Sums of squares for the gap of a 5-state chain with a matrix-product ground state

On an infinite chain with the states |0⟩, |1⟩, |2⟩, |3⟩, |4⟩, Ω has amplitudes ⋯A(s₁)A(s₂)⋯, where
A(0) = [[0,0,1], [−1,0,0], [0,0,0]]
A(1) = [[0,1,0], [0,0,−2], [1,0,0]]
A(2) = [[1,0,0], [0,−2,0], [0,0,2]]
A(3) = [[0,0,0], [1,0,0], [0,−2,0]]
A(4) = [[0,0,2], [3,0,0], [0,2,0]]
In H = Σhᵢ, each h = 3P₁ + 3P₂ + 2P₃ acts on 2 adjacent sites. The P's project on the spans of these vectors:
P₁: |00⟩ + |30⟩ + |33⟩; |30⟩ − |33⟩ + |34⟩ − |40⟩; |00⟩ − |03⟩ − |04⟩ − |30⟩ − |33⟩; |00⟩ + |03⟩ + |04⟩ − |33⟩ + |40⟩; |00⟩ − |03⟩ + |04⟩ + |40⟩ + |43⟩; |04⟩ + 2|21⟩ − |33⟩ − |44⟩; 2|12⟩ + |33⟩ + |34⟩ + |44⟩; |00⟩ + |03⟩ + |04⟩ − 2|30⟩ + |34⟩ − |40⟩ + |43⟩ + |44⟩
P₂: |01⟩ + 2|13⟩ − |22⟩ − |41⟩; 2|01⟩ − 2|10⟩ − |14⟩ − |22⟩ + 2|31⟩; 2|01⟩ + 4|10⟩ − |13⟩ + |22⟩ − |31⟩ + |41⟩; 3|01⟩ − 2|10⟩ − |14⟩ + 2|22⟩ − 3|31⟩ − 2|41⟩
P₃: |02⟩ + 2|20⟩ − |23⟩ − 2|32⟩ − |42⟩; 3|02⟩ − |24⟩ − |42⟩; 4|11⟩ − |23⟩ + 2|42⟩; 4|20⟩ + 4|23⟩ + 3|32⟩ − |42⟩
Bound the bulk gap Δ.

All bounds are rounded outwards (lower ones down, upper ones up). The percentage width comes from the printed bounds.

The entries of A(s₁)A(s₂) give the 2-site states that occur in Ω:
(1,1): |01⟩ − |10⟩ + |13⟩ + 3|14⟩ + |22⟩ + 2|41⟩
(1,2): −2|03⟩ + 2|04⟩ − 2|12⟩ + |21⟩ − 4|43⟩ + 4|44⟩
(1,3): 2|02⟩ − 2|11⟩ + |20⟩ + 2|24⟩ + 4|42⟩
(2,1): −|02⟩ − 2|11⟩ + 2|20⟩ − 2|23⟩ − 6|24⟩ + |32⟩ + 3|42⟩
(2,2): −|01⟩ + 4|13⟩ − 4|14⟩ + 4|22⟩ + |31⟩ + 3|41⟩
(2,3): −|00⟩ − 2|04⟩ − 4|12⟩ + 4|21⟩ + |30⟩ + 2|34⟩ + 3|40⟩ + 6|44⟩
(3,1): |12⟩ + 2|21⟩ + 2|30⟩ − 2|33⟩ − 6|34⟩ − 2|40⟩ + 2|43⟩ + 6|44⟩
(3,2): |11⟩ − 4|23⟩ + 4|24⟩ + 4|32⟩ − 4|42⟩
(3,3): |10⟩ + 2|14⟩ + 4|22⟩ + 4|31⟩ − 4|41⟩
They span 9 of 25 dimensions. Products of length 2 span all 3×3 matrices and 3 sites have exactly 9 zero-energy states. So on any longer stretch those differ only by their end indices, and Ω is the infinite chain's only one.

The transfer map E(X) = ΣA(s)XA(s)ᵀ is [[1,1,5], [11,4,4], [1,8,4]] on X₁₁,X₂₂,X₃₃ and [[−2,−2,5], [4,−4,−2], [1,4,2]] on X₁₂,X₂₃,X₃₁ (likewise transposed). From (x − 13)(x² + 4x + 28)(x³ + 4x² + 7x − 120)² = 0 its top eigenvalue is λ = 13, with left eigenvector L = diag(1, 1, 1) and right R = diag(49, 103, 97). The next in modulus is 5.81e^(±0.72πi), so the correlation length is 1.24.

One site has density matrix [[146,0,0,−49,47], [0,540,0,0,0], [0,0,849,0,0], [−49,0,0,461,−265], [47,0,0,−265,1241]]/3237. A single mode Σₓe^(ikx)(Oₓ − ⟨O⟩)Ω is orthogonal to Ω, so Δ is at most its energy f/S, where f and S are the Fourier sums over all x of ⟨O₀†HOₓ⟩ and of the connected Cₓ = ⟨O₀†Oₓ⟩. Cₓ and S come from unrounded values. The 9 best distinct bounds from the |s⟩⟨t|, with k the best multiple of π/2 or π/3 for each O:
O | ⟨O⟩ | C₀, C₁, C₂ | f | k | S | Δ ≤
|2⟩⟨0| | 0 | 146/3237, 32/14027, 0.00452 | 0.0903 + 0.00341 cos k | 0 | 0.0592 | 1.59
|2⟩⟨1| | 0 | 180/1079, −20/507, 0.00116 | 0.325 − 0.0877 cos k | π | 0.237 | 1.75
|2⟩⟨3| | 0 | 461/3237, −0.0415, 0.0140 | 0.331 − 0.0847 cos k | π | 0.252 | 1.65
|2⟩⟨4| | 0 | 0.383, −0.0417, −0.0191 | 0.809 − 0.135 cos k | 2π/3 | 0.482 | 1.82
|4⟩⟨0| | 47/3237 | 0.0449, −0.0140, −0.00406 | 0.0811 − 0.0232 cos k | 2π/3 | 0.0715 | 1.30
|4⟩⟨1| | 0 | 180/1079, −0.0408, −0.0105 | 0.237 − 0.0828 cos k | 2π/3 | 0.249 | 1.12
|4⟩⟨2| | 0 | 283/1079, −0.0417, −0.0191 | 0.376 − 0.0367 cos k | 2π/3 | 0.361 | 1.10
|4⟩⟨3| | −0.0819 | 0.136, −0.0207, −0.00944 | 0.223 − 0.00902 cos k | 2π/3 | 0.181 | 1.26
|4⟩⟨4| | 0.383 | 0.236, 0.0171, −0.00261 | 0.637 + 0.149 cos k | π | 0.203 | 2.41
Optimizing a plane wave of one tensor B that replaces the A's on 1, 2, 3 sites (36, 180, 900 parameters, 6 s) gives Δ ≤ 0.398, 0.335, 0.326 at k = 35π/48.

Lower bounds. Let εₘ be the least nonzero level of m consecutive terms with open ends. Terms more than 1 apart commute, so their products are ≥ 0, and ‖h‖ ≤ 3. Squaring the block and adding its translates, as Knabe did, then gives Δ ≥ (mεₘ − 3)/(m − 1), which no length below makes positive. More flexibly, a semidefinite program makes Σᵢⱼhᵢhⱼ/(m − |i − j|) − γΣhᵢ/m + Y⊗1 − 1⊗Y ≥ 0 on the block, where Y acts on the excited states of m − 1 terms, within each class of strings that they connect. Over all translates Y cancels and only distant products are missing, so H² ≥ γH and Δ ≥ γ.
m | largest matrix | εₘ ≥ | unknowns in Y | γ | seconds
2 | 47 | 0.1552 | 56 | fails (≈ −1.5) | 0.05
3 | 219 | 0.2174 | 2322 | 0.119 | 6

What mattered at m = 3. Each version of that inequality is limited by a worst block state (uncertified), whose products at distance 0, 1, … add up to about the best γ, in units of its energy. With Y = 0 it has 8, 52, 40% of its energy on successive terms, whereas Y forces equal shares.
version | % of its energy in the leading parts of h | products by distance | γ
Y = 0 | P₁: 49, P₂: 34, P₃: 17 | 2.834, −3.933, 0.119 | none
no products beyond distance 1 | P₁: 52, P₂: 24, P₃: 24 | 2.765, −3.412 | none
full | P₁: 51, P₃: 27, P₂: 22 | 2.727, −2.828, 0.220 | 0.119
The best trial state puts 59, 18, 23% of its energy in P₁, P₂, P₃.

So 0.119 ≤ Δ ≤ 0.326, a width of 63% of the upper bound. A ring of 6 sites has gap 0.334 (uncertified), but these bounds are for the infinite chain.